Bounds on the magnetization of the extended Hubbard model on the kagome strip at n = 7/10

Spin-½ electrons move on an infinite one-dimensional lattice with sites A, B, C, D and E in each cell. Each cell's bonds, with the far end's cell offset in brackets, are of three types:
  α (spokes): A–B, A–C, A–D, A–E
  β (edges): B–D, C–E
  γ (edges): D–B(1), E–C(1)
Coordination numbers are 4 for A, and 3 for B, C, D and E.

  H = Σ_bonds [−t T_ij + V n_i n_j] + Σ_sites U d_i,

with T_ij = Σ_σ (c†_iσ c_jσ + h.c.), n_i = n_i↑ + n_i↓ and d_i = n_i↑ n_i↓. Here t = 1, V = −0.5 and U = 1. There are n = 7/10 electrons per site, or 7/2 per cell. Let m be twice the total Sᶻ per site, and e(m) the lowest energy per site at that m. How large can m be in a ground state, with and without a field term −b m?

Bounds are rounded outwards (lower ones down, upper ones up), and the lines' intercepts down; a tiny safety margin can shift even round values. Percentages come from the printed numbers, and the percentage of saturation is rounded up.

Lower bounds come from Anderson's argument. In a symmetry-averaged state equivalent terms have equal means, so one cell of H − μ Σ n_i − 2bSᶻ has the same mean as any cluster operator h with the same total coefficient for each type of term. That mean is at least the lowest level of h over all particle numbers. The equivalent sites are B ~ C ~ D ~ E. The coefficients are optimized on the sites A0 B0 D0 B1, and then on A0 B0 C0 D0 E0 B1 C1, there with T_ij and S_i·S_j allowed on further pairs (S_i the spin at i), in 3 s a point. Sites are named by position, so B1 is site B of cell 1. Upper bounds are from matrix-product states of bond dimension up to 56. The gap between the two is given relative to the energy 1.348 that the lowest trial state gains over uncorrelated sites, filled at random so as to minimize just the on-site terms. These have energy −0.392.

At m = 1/10, with sites numbered from 1 as listed, the coefficients on four sites, at μ = −1.22 and b = 0.34, round to
  h = −1.21 T_12 − 2.79 T_13 − 2 T_23 − 2 T_34 + d_1 + 0.9 d_2 + 2.81 d_3 + 0.29 d_4 − 0.78 n_1 n_2 − 1.22 n_1 n_3 − n_2 n_3 − n_3 n_4 + 1.22 n_1 + 0.86 n_2 + 3.03 n_3 + 0.99 n_4 − 0.68 Sᶻ_1 − 0.81 Sᶻ_2 − 2.25 Sᶻ_3 + 0.34 Sᶻ_4.
With 0, 1, 2, … electrons the lowest levels are about 0.00, −3.25, −5.648, −5.648, −5.645, −5.23, −4.16, −2.23, 1.20. The proved minimum gives e ≥ [−5.6476 − 1.22 × 3.5 + 0.34 × 0.5]/5 ≥ −1.950.

At m = 1/2, the coefficients on four sites, at μ = −1.61 and b = 2.09, round to
  h = −1.79 T_12 − 2.21 T_13 − 2 T_23 − 2 T_34 + d_1 + 2.2 d_2 + 1.73 d_3 + 0.07 d_4 − 0.61 n_1 n_2 − 1.39 n_1 n_3 − n_2 n_3 − n_3 n_4 + 1.61 n_1 + 1.68 n_2 + 3.7 n_3 + 1.06 n_4 − 4.18 Sᶻ_1 − 4.73 Sᶻ_2 − 8.93 Sᶻ_3 − 3.06 Sᶻ_4.
The levels are about 0.00, −5.01, −6.618, −6.626, −6.633, −6.635, −5.25, −0.54, 5.10. The proved minimum gives e ≥ [−6.6353 − 1.61 × 3.5 + 2.09 × 2.5]/5 ≥ −1.410. A separate certificate, not shown, has less rounded coefficients, and its own minimum over all particle numbers gives −1.407.

The table's other lower bounds, including all those on 7 sites, come from separate certificates that are not shown. Unless stated otherwise, what follows uses the better lower bound in each row. Full polarization is m = 7/10. Each certificate holds at every m, as a line of slope b below e(m).
m | lower bound, 4 sites | lower bound, 7 sites | upper bound | gap | the better bound's line
0 | −1.966 | −1.846 | −1.740 | 7.9% | −1.846
1/10 | −1.950 | −1.833 | −1.711 | 9.1% | −1.863 + 0.295m
3/10 | −1.761 | −1.675 | −1.550 | 9.3% | −1.965 + 0.964m
1/2 | −1.407 | −1.388 | −1.295 | 6.9% | −2.296 + 1.816m
7/10 | −0.978 | −0.973 | −0.946 | 2.0% | –
At full polarization any large enough b will do, so no line is listed.

Without a field, no line may lie above a trial energy at the ground state's m. Here the state with m = 0 reaches −1.740, so m ≤ (−1.740 + 1.965)/0.964 ≤ 0.24. That is 35% of saturation at most. By convexity and spin reversal e(0) is the minimum, so full polarization costs at least −0.973 + 1.740 = 0.767 and at most −0.946 + 1.846 = 0.9 per site. To beat the state with m = 1/2, saturation needs b ≥ (−0.973 + 1.295)/0.2 ≥ 1.610.

In a field, m minimizes e − bm. A line a + sm and a trial value Φ of e − bm then require a + (s − b)m ≤ Φ.
  At b = 0.4 the state with m = 1/10 reaches −1.751, so m ≤ (−1.751 + 1.965)/(0.964 − 0.4) ≤ 0.38.
  At b = 0.7 the state with m = 1/10 reaches −1.781, so m ≤ (−1.781 + 2.296)/(1.816 − 0.7) ≤ 0.47.
  At b = 1.1 the state with m = 3/10 reaches −1.880, so m ≥ (−1.880 + 1.846)/(0 − 1.1) ≥ 0.03 and m ≤ (−1.880 + 2.296)/(1.816 − 1.1) ≤ 0.59.
  At b = 1.5 the state with m = 1/2 reaches −2.045, so m ≥ (−2.045 + 1.863)/(0.295 − 1.5) ≥ 0.15.

Convexity also brackets the field that holds a given m between chords (lower limits under 0.01 are left out):
  m = 1/10: b ≤ (−1.295 + 1.833)/0.4 ≤ 1.35
  m = 3/10: b ≥ (−1.675 + 1.740)/0.3 ≥ 0.21 and b ≤ (−0.946 + 1.675)/0.4 ≤ 1.83
  m = 1/2: b ≥ (−1.388 + 1.550)/0.2 ≥ 0.81 and b ≤ (−0.946 + 1.388)/0.2 ≤ 2.21